Cutting a ring of 7 sites into fragments: lower bounds in the Hubbard model

The seven sites have one orbital each, and the seven bonds are 1–2–…–7 and 1–7. The Hamiltonian is H = −t Σ hᵢⱼ + U Σ nᵢ↑nᵢ↓, where hᵢⱼ = Σσ (c†ᵢσ cⱼσ + h.c.) hops along a bond. Here t = 1 and U = 4, so energies are in units of t.

We bound E₀, the lowest energy of this finite lattice model with four electrons, using interacting pieces of at most four sites.

Bounds are rounded outwards (lower ones down, upper ones up), unless marked “about”. Gaps and percentages come from the printed numbers.

From above, the best determinant found, which breaks spin symmetry with |n↑ − n↓| up to 0.57, gives −4.834 and a Lanczos vector of spin 1 over 441 determinants gives E₀ ≤ −5.437, with a hopping energy of −6.02. For a lower bound, put xᵢ = nᵢ − 1 and qᵢ = xᵢ²/2. Since Σxᵢ = −3, the on-site terms equal 4Σqᵢ − 6, and any multiple μ(Σxᵢ + 3) can be subtracted. If H is cut into pieces, E₀ is at least the sum of their lowest eigenvalues, each taken over all electron numbers N and spins S (Anderson's bound).

Start with the stars (a site and its neighbours). Each term is shared equally among those of the seven pieces that contain it. Here μ = −3, which leaves a constant of 3. Like pieces share a row.

piece | how many | N, S | energy ≥
−(1/2)(h₁₂ + h₂₃) + (4/3)(q₁ + q₂ + q₃) + x₁ + x₂ + x₃ | 7 | 2, 0 | −1.417

So E₀ ≥ 3 − 7×1.417 = −6.919. The pieces' ground states disagree: ⟨q₁⟩ is 0.203 in {1, 2, 7} but 0.225 in {1, 6, 7} (the symmetry-averaged trial state has 0.235). Moving a little of a term to the piece where it contributes the higher energy raises the sum.

The next table tunes the shares, then adds a free-electron piece that spans the whole graph (its minimum is −Σ|one-electron levels|), and then lets overlapping pieces trade terms Sᵢ·Sⱼ, xᵢxⱼ and longer hops that cancel in the sum. Each entry has its own tuned μ.

pieces | how many | sites in each | equal | tuned | free piece | trades | gap/hopping energy | seconds
bonds | 7 | 2 | −7.237 | −7.237 | −6.464 | −6.464 | 17% | 0.1
stars | 7 | 3 | −6.828 | −6.580 | −6.227 | −5.890 | 7.5% | 0.1
connected sets of four | 7 | 4 | −6.386 | −6.174 | −6.057 | −5.786 | 5.8% | 0.2

For the connected sets of four, the three steps remove 22%, 12% and 29% of the equal shares' gap. Without the free piece, the tuned bonds and stars do worse than simply dropping U, which gives about −6.49.

Here is a whole certificate on the connected sets of four, with the shares from the column “trades” rounded. Here μ = −2.41, which leaves a constant of 1.23. Copies are images under the symmetries of H. A piece's slack is its mean in the symmetry-averaged trial state less its bound.

piece | copies | N, S | energy ≥ | slack
−0.24(h₁₂ + h₃₄) + 0.08(h₁₃ + h₂₄) − 0.43h₂₃ + 0.36(q₁ + q₄) + 1.64(q₂ + q₃) + 0.2(x₁ + x₄) + 0.99(x₂ + x₃) − 0.03(x₁x₂ + x₃x₄) + 0.06x₂x₃ − 0.03(S₁·S₂ + S₃·S₄) + 0.06S₂·S₃ | 7 | 2, 0 | −0.837 | 0.035
−0.09(h₁₂ + h₁₇ + h₂₃ + h₃₄ + h₄₅ + h₅₆ + h₆₇) − 0.16(h₁₃ + h₁₆ + h₂₄ + h₂₇ + h₃₅ + h₄₆ + h₅₇) + 0.03(x₁ + x₂ + x₃ + x₄ + x₅ + x₆ + x₇) | 1 | free | −1.224 | 0.167

So E₀ ≥ 1.23 − 7×0.837 − 1.224 = −5.853. The slacks of all copies add up to 0.412, which is this certificate's gap up to rounding, and 59% of that lies in the piece on {1, 2, 3, 4} and its images. The best entry in the table of all the cuts gives −5.786 ≤ E₀ ≤ −5.437.